A moment hierarchy for spins 1/2 on a trivalent cage of 4 quadrilaterals, 4 pentagons and 4 hexagons

All 20 sites have spin s = 1/2. H = Σ J Sᵢ·Sⱼ over 30 bonds:
J = 1 on the path 1–2–…–20, 1–7, 1–20, 2–6, 3–14, 4–13, 5–10, 8–19, 9–18, 11–17, 12–16, 15–20
It has 1,048,576 states and 8 site symmetries. Enclose its ground-state energy E₀.

Bounds are rounded outwards (lower ones down, upper ones up). Gaps and percentages come from the printed bounds.

Luttinger–Tisza. As a matrix, J + diag(μ) ⪰ 0 for μ = 2.65 on {1,4,6,9,11,14,16,19}, 2.52 on {2,3,7,8,12,13,17,18} and 2.71 on {5,10,15,20}. Then H + ½Σ μSᵢ² is a sum of squares, and E₀ ≥ −½Σ μ s(s+1) = −½(8×2.65×0.75 + 8×2.52×0.75 + 4×2.71×0.75) ≥ −19.575. With s² instead, unentangled states have ⟨H⟩ ≥ −6.525.

Or split H into solvable pieces and their symmetry images, and add up the minima. S(A) sums the spins on the sites A:
  0.5 S₁·S(2,7,20) ≥ −0.5×(1/2)×(3/2 + 1) = −0.625 [8 images]
  0.5 S₂·S(1,3,6) ≥ −0.5×(1/2)×(3/2 + 1) = −0.625 [8 images]
  0.5 S₅·S(4,6,10) ≥ −0.5×(1/2)×(3/2 + 1) = −0.625; likewise S₁₀·S(5,9,11), S₁₅·S(14,16,20) and S₂₀·S(1,15,19)
Pairs in several pieces get their full J: 2×0.5 = 1 on 1–2, 1–7, 1–20, 2–3, 5–10 (and pairs equivalent by symmetry). So E₀ ≥ −8×0.625 − 8×0.625 − 4×0.625 = −12.5. Luttinger–Tisza's optimum would make 0.5 S₅·S(4,6,10) ≈ −1.01, below its minimum.

Singlets on 1–7, 2–6, 3–14, 4–13, 5–10, 8–19, 9–18, 11–17, 12–16, 15–20 give E₀ ≤ −10×0.75 = −7.5.

Matrix-product states of spin 0 keeping 10, 30, 100 and 252 multiplets (3 s) certify E₀ ≤ −10.613, −10.725, −10.730 and −10.730. From below, minimize ⟨H⟩ over moments that obey ⟨O†O⟩ ≥ 0 for O in a growing span of operators, and two commutator conditions that any ground state meets. Quadratics are Sᵢ·Sⱼ, Sᵢ×Sⱼ and the symmetric traceless tensors SᵢᵃSⱼᵇ. Gaps are relative to the best trial energy, −10.730:
  the identity and the 20 spins, which is Luttinger–Tisza with the best μ (30 moments, <0.1 s): E₀ ≥ −19.531, gap 82%
  + quadratics on the 30 bonds (196 moments, 0.1 s): E₀ ≥ −11.562, gap 7.8%
  + quadratics on 82 pairs within distance 2 (990 moments, 0.8 s): E₀ ≥ −11.315, gap 5.5%
  + quadratics on all 190 pairs (1928 moments, 7 s): E₀ ≥ −11.001, gap 2.5%
  + ⟨[H, Sᵢ·Sⱼ×Sₖ]⟩ = 0 (1928 moments, 9 s): E₀ ≥ −10.970, gap 2.2%
  + ⟨[O†, [H, O]]⟩ ≥ 0 (1928 moments, 25 s): E₀ ≥ −10.929, gap 1.9%
  + Sᵢ(Sⱼ·Sₖ) and Sᵢ·Sⱼ×Sₖ on connected sites (4274 moments, 58 s): E₀ ≥ −10.789, gap 0.55%
So −0.5395 ≤ E₀/20 ≤ −0.5365. Entanglement gains at least −6.525 + 10.73 = 4.205, and the enclosure's width, 0.059, is 1.4% of that.

The quadratics gain 8.53 in reaching −11.001. That bound falls to −11.197 (2% of the gain lost) without Sᵢ·Sⱼ, falls to −11.174 (2% of the gain lost) without Sᵢ×Sⱼ and falls to −11.013 (under 1% of the gain lost) without the tensors.

Uncertified mean ⟨Sᵢ·Sⱼ⟩ in the last relaxation (trial state in brackets), for 62 of the 190 pairs:
  distance 1: −0.477 (−0.482) on 8 pairs like 1–2, −0.365 (−0.368) on 8 pairs like 1–7, −0.260 (−0.249) on 8 pairs like 1–20, −0.239 (−0.224) on 4 pairs like 2–3, −0.509 (−0.520) on 2 pairs like 5–10
  distance 2: 0.136 (0.131) on 8 pairs like 1–3, 0.210 (0.211) on 4 pairs like 1–6
  distance 3: −0.052 (−0.052) on 8 pairs like 1–4
  distance 4: 0.062 (0.058) on 8 pairs like 1–10
  distance 5: −0.038 (−0.033) on 4 pairs like 1–11
The pieces' gap of 16% arises as the trial state's unrounded correlations give 0.5 S₁·S(2,7,20) ≈ −0.55 against −0.625, 0.5 S₂·S(1,3,6) ≈ −0.54 against −0.625 and 0.5 S₅·S(4,6,10) ≈ −0.51 against −0.625.

With ⟨H⟩ at most the trial energy, quadratics and commutators certify that in any ground state ⟨Sᵢ·Sⱼ⟩, averaged over the 4 pairs like 2–3, is in [−0.39, −0.137], out of [−0.75, 0.25]. Likewise S(S+1) ≤ 1.8, so the total spin is 0.